The one-dimensional soft-Coulomb model of H₄⁺

Three electrons on a continuous line repel by w(r) = 1/√(r² + 2.25), in atomic units. Fixed nuclei of charges 1, 1, 1 and 1 at x = −3.25, −1.75, 0.25 and 3.25 attract each with v(x) = −1/√((x + 3.25)² + 2.25) − 1/√((x + 1.75)² + 2.25) − 1/√((x − 0.25)² + 2.25) − 1/√((x − 3.25)² + 2.25). E is the lowest doublet. Nuclear repulsion is not included.

Bounds, including those on v and orbital energies, are rounded outwards (lower ones down, upper ones up). Gaps come from the printed numbers.

Cutting the line at ±12 with Neumann conditions can only lower E, and v ≥ −0.356 outside. With one, two or three electrons out there, their repulsion dropped and the rest bounded as below, the energy is at least −2.706 − 0.356 = −3.062, −1.578 − 2 × 0.356 = −2.290 or −3 × 0.356 = −1.068. So a lower bound for |x| < 12 holds on the whole line, up to −3.062.

At the nuclei, v(−3.25) = −2/3 − 1/√4.5 − 1/√14.5 − 1/√44.5 = −1.551, v(−1.75) = −1/√4.5 − 2/3 − 1/√6.25 − 1/√27.25 = −1.730, v(0.25) = −1/√14.5 − 1/√6.25 − 2/3 − 1/√11.25 = −1.627 and v(3.25) = −1/√44.5 − 1/√27.25 − 1/√11.25 − 2/3 = −1.306. Inside the cuts, orbitals 1 to 4 have energies of at least −1.578, −1.309, −1.081, −0.853. Dropping w gives E ≥ −2 × 1.578 − 1.309 = −4.465.

A preliminary trial state gives E ≤ −3.39. Bazley's inequality w ≥ P[P(w + c)⁻¹P]⁻¹P − c holds for any projection P and shift c > 0. If P keeps the orbital products with energy under the cutoff −3.39 + 3c, all others stay at or above −3.39, and a finite matrix gives the bound. Projected singly, the pairs in the orbitals (1,1,2), even or odd under exchange, would trade means for harmonic means:
pair | number | ⟨w⟩ | 1/⟨1/(w + 0.02)⟩ − 0.02
(1,1) even | 1 | 0.489 | 0.443
(1,2) odd | 1.5 | 0.389 − 0.076 ≈ 0.313 | 0.281
(1,2) even | 0.5 | 0.389 + 0.076 ≈ 0.465 | 0.408
First order is about −4.465 + 0.489 + 1.5 × 0.313 + 0.5 × 0.465 ≈ −3.274. The cutoff −3.33 keeps 23 doublets and gives −3.401. The best trial state's main configurations in the first eight orbitals have these uncertified weights.
orbitals | energy | in that matrix's lowest state | in the best trial state
(1,1,2) | −2 × 1.578 − 1.309 = −4.465 | 0.6946 | 0.6881
(1,1,3) | −2 × 1.578 − 1.081 = −4.237 | 0.1437 | 0.1403
(1,2,3) | −1.578 − 1.309 − 1.081 = −3.968 | 0.0777 | 0.0817
(1,1,4) | −2 × 1.578 − 0.853 = −4.009 | 0.0674 | 0.0699
(1,3,4) | −1.578 − 1.081 − 0.853 = −3.512 | 0.0032 | 0.0041
(2,2,3) | −2 × 1.309 − 1.081 = −3.699 | 0.0023 | 0.0033
(1,2,4) | −1.578 − 1.309 − 0.853 = −3.740 | 0.0025 | 0.0028
all others | – | 0.0086 | 0.0098

Rayleigh–Ritz with walls at ±12 gives upper bounds, and gaps are relative to w's effect, 1.07.
c | cutoff | Neumann states | lower | upper | gap | time
0.02 | −3.33 | 23 | −3.4007 | −3.3924 | 0.78% | 30 ms
0.2 | −2.79 | 75 | −3.3965 | −3.3945 | 0.19% | 40 ms
0.5 | −1.89 | 260 | −3.39549 | −3.39515 | 0.032% | 60 ms
1 | −0.39 | 919 | −3.395285 | −3.395236 | 0.0046% | 0.35 s
So −3.395285 ≤ E ≤ −3.395236. Removing electrons in turn (the least spin is lowest, by Lieb–Mattis) leaves H₄²⁺ in [−2.70561, −2.70560], costing 0.689626 to 0.689685, then H₄³⁺ in [−1.57765, −1.57764], costing 1.12795 to 1.12797.

Moving the four nuclei gives:
spacings | nuclear repulsion | that plus E
0.5, 1, 2 | 2.6193 | [−1.37314, −1.37302]
1, 1.5, 2.5 | 2.1377 | [−1.54465, −1.54442]
1.5, 2, 3 | 1.7736314 | [−1.621654, −1.621604]
2, 2.5, 3.5 | 1.5010 | [−1.64342, −1.64332]
3, 3.5, 4.5 | 1.1344 | [−1.61506, −1.61497]
So along this path the total has a local minimum between (1.5, 2, 3) and (3, 3.5, 4.5).